Band bottom of a simple cubic array of antidots with space group P2₁3

A particle in the infinite continuum has H = −∇²/(4π²) + V. The cell is spanned by perpendicular vectors of length 1. With centres in fractional coordinates, V = 1.5 in cubes of side 0.34 (parallel to the axes) centred at (0.2, 0.8, 0.3), (0.3, 0.2, 0.8), (0.7, 0.7, 0.7) and (0.8, 0.3, 0.2); and V = 0 elsewhere. Bound its least energy E₀.

Bounds are rounded outwards (lower ones down, upper ones up), and each term in a sum's upper bound is rounded up. Percentage widths come from the printed numbers.

The cubes fill f = 4×0.34³ ≈ 0.157216 of the cell. So ⟨V⟩ ≈ 0.23582, its variance is σ² ≈ 0.29812, and 0 ≤ E₀ ≤ 0.2359. Wave vectors are listed in the reciprocal basis, so exp(2πi G·r) is periodic for integers G = (h, j, l), and |G|² = h² + j² + l². The ground state is periodic, and every wave but the constant has kinetic energy t = |G|² ≥ 1. Temple's bound is ⟨V⟩ − σ²/(1 − ⟨V⟩) ≥ −0.155, no better than min V. Capping all those t at 1 lowers H to 1 + V minus the projector on the constant. So E is a lower bound if 1 + V − E is positive, with harmonic mean at least 1. At E = 0.0981 that mean is 1/(0.157216/2.4019 + 0.842784/0.9019) ≈ 1.00009.

The Fourier coefficients are V(G) = V f F S, where F is the product of sin x/x at x = π × side × each Cartesian component of G, and S is the mean of exp(−2πi G·r) over the centres. Let w sum |V(G)|² over a set of equivalent G, so that by Parseval the w total σ². Among the first shells, it vanishes for (1, 0, 0). Off the constant, H ≥ t, so by the Schur complement any E below 1 with Σ w/(t − E) ≤ ⟨V⟩ − E is a lower bound. Try E = 0.1589, with F and w calculated from unrounded values:

G | count | t | F | S | w | w/(t − 0.1589) ≤
(1, 1, 0) | 12 | 2 | 0.673 | −0.294i | 0.02611 | 0.01419
(1, 1, 1) | 8 | 3 | 0.552 | −0.030 − 0.860i | 0.1005 | 0.03538
(2, 0, 0) | 6 | 4 | 0.395 | −0.809 | 0.03412 | 0.00889
(2, 1, 0) | 12 | 5 | 0.324 | 0.559 | 0.02193 | 0.00453
(2, 0, 1) | 12 | 5 | 0.324 | 0.182i | 0.00231 | 0.00048
(2, 1, 1) | 24 | 6 | 0.266 | −0.173 + 0.238i | 0.00816 | 0.00140
(2, 2, 0) | 12 | 8 | 0.156 | 0.655 | 0.006976 | 0.00089

The remaining 0.098014, or 33% of σ², has t ≥ 9 and adds at most 0.01109. The total, 0.07685, is under ⟨V⟩ − E ≥ 0.07692, so E₀ ≥ 0.1589, which beats 0.0981.

Now keep all waves below t = Λ, and write [g] for a function's matrix in them. Schur's bound subtracts ([V²] − [V]²)/(Λ − E) from [V]. Capping the kinetic energy at Λ replaces [V] by [1/(Λ + V − E)]⁻¹ − Λ + E, since a positive g is at least [1/g]⁻¹. Either way, E is a lower bound if t plus that matrix has no eigenvalue below E.

waves | Λ | Ritz (upper) | Schur | capped | width/(⟨V⟩ − E₀) | time
1 | 1 | 0.24 | −0.05 | 0.09 | 290% | 3 ms
19 | 3 | 0.223 | 0.135 | 0.160 | 122% | 5 ms
57 | 6 | 0.188 | 0.172 | 0.174 | 27% | 10 ms
147 | 11 | 0.1858 | 0.1788 | 0.1794 | 12% | 51 ms
389 | 21 | 0.1846 | 0.1820 | 0.1821 | 4.8% | 0.6 s
1021 | 40 | 0.18408 | 0.18306 | 0.18308 | 1.9% | 11 s

So 0.18308 ≤ E₀ ≤ 0.18408. The table's percentages take ⟨V⟩ − E₀ as 0.05174. From 147 waves on, the width falls about as Λ^−1.4. The Ritz state has kinetic energy 0.041, and 9.5% of its weight in the cubes, which fill 16%.

Second-order perturbation theory has Σw/t ≈ 0.01306 + 0.03350 + 0.00853 + 0.00439 + 0.00046 + 0.00136 + 0.00087, plus at most 0.01090. Its energy, in [0.1627, 0.1737], is provably too low.

At other strengths:

V scaled by | ⟨V⟩ | capped, one wave | E₀ from 389 waves
−1 | −0.2358 | −0.7962 | [−0.3222, −0.3175]
0.25 | 0.0590 | 0.0443 | [0.05498, 0.05518]
1 | 0.2358 | 0.0981 | [0.1821, 0.1846]
4 | 0.9433 | 0.1374 | [0.427, 0.448]